Sums of squares for the Kitaev chain in a field

Each cell n ∈ ℤ has two spins ½, with Pauli matrices (Xₙ, Yₙ, Zₙ) and (X′ₙ, Y′ₙ, Z′ₙ), and

H = Σₙ [−XₙX′ₙ − 1.5 Y′ₙYₙ₊₁ − 2 (Zₙ + Z′ₙ)].

Bound the ground-state energy per cell, e, by writing H as a constant plus squares.

Bounds are rounded outwards (lower ones down, upper ones up), but values after ≈ are rounded to the nearest. Gaps come from the printed numbers.

Term by term, e ≥ −6.5. Anticommuting terms do better: (−X₁X′₁ − 1.5Y′₁Y₂ − 2Z′₁)² = 7.25, which leaves −2Z₁, so e ≥ −2 − √7.25 ≥ −4.693.

A square A†A has a nonnegative mean, and a Pauli string's lies in [−1, 1]. Write ≃ for equality once summed over translates.
A = 9 − 8Z₂ − 3Y′₁Y₂ has A†A = 154 − 144Z₂ − 54Y′₁Y₂ ≃ 154 − 144Z₁ − 54Y′₁Y₂.
B = 9 − 8Z′₁ − 4X₁X′₁ − 3Y′₁Y₂ has B†B = 170 − 144Z′₁ − 72X₁X′₁ − 54Y′₁Y₂.
The summand of H is then ≃ (1/72) A†A + (1/72) B†B − 9/2, so e ≥ −9/2 ≈ −4.5000.

A better choice:
C = 9 − 8Z₂ − 3Y′₁Y₂ − 2X₂X′₂ has C†C = 158 − 144Z₂ − 54Y′₁Y₂ − 36X₂X′₂ ≃ 158 − 144Z₁ − 36X₁X′₁ − 54Y′₁Y₂.
D = 9 − 8Z′₁ − 2X₁X′₁ − 3Y′₁Y₂ has D†D = 158 − 144Z′₁ − 36X₁X′₁ − 54Y′₁Y₂.
The summand of H is then ≃ (1/72) C†C + (1/72) D†D − 79/18, so e ≥ −79/18 ≈ −4.3889.

Matrix-product states of bond dimension χ give e ≤ −4.38064 (χ = 2) and −4.380783 (χ = 4 to 32). From its unrounded means, the best has ⟨C†C⟩ = 0.2918 and ⟨D†D⟩ = 0.2918. With their weights these contribute 0.00405 + 0.00405 = 0.00810, which up to rounding is its excess over −79/18. The best product state found has −4.000000, which puts the correlation energy at about 0.380783. Gaps to −4.380783 below are fractions of that.

A semidefinite program finds the best squares built from all strings, of limited length, in a window of sites (ordered 1, 1′, 2, …), with leftover terms of H bounded by their size:

most factors | most sites spanned | window | strings | e ≥ | gap | time
1 | 1 | 4 | 13 | −4.404 | 6.1% | 0.01 s
1 | 1 | 12 | 37 | −4.396 | 4.0% | 0.02 s
2 | 2 | 4 | 40 | −4.3875 | 1.8% | 0.02 s
2 | 2 | 10 | 112 | −4.380804 | 0.0055% | 0.1 s
2 | 3 | 6 | 100 | −4.38105 | 0.070% | 0.08 s
3 | 3 | 4 | 112 | −4.3875 | 1.8% | 0.05 s
3 | 3 | 6 | 208 | −4.38105 | 0.070% | 0.5 s
2 | 3 | 10 | 184 | −4.380786 | 0.00079% | 0.8 s

So −4.380786 ≤ e ≤ −4.380783. The lower bound comes from the row (2, 3, 10), by a separate certificate that is not printed. The row (2, 2, 10) falls from −4.380804 to −4.3820 when the squares may not use X′ₙ anywhere, −4.3820 without Xₙ, −4.38160 without Yₙ, −4.38160 without Y′ₙ, −4.380856 without Z′ₙYₙ₊₁, −4.380856 without Y′ₙZₙ₊₁, −4.380821 without X′ₙZₙ₊₁ and −4.380821 without Z′ₙXₙ₊₁. Other strings, which it uses no more than these, were not tested.

uncertified mean | best row's optimum | trial state
XₙX′ₙ | 0.216 | 0.215
Y′ₙYₙ₊₁ | 0.334 | 0.334
Zₙ | 0.916 | 0.916
Z′ₙ | 0.916 | 0.916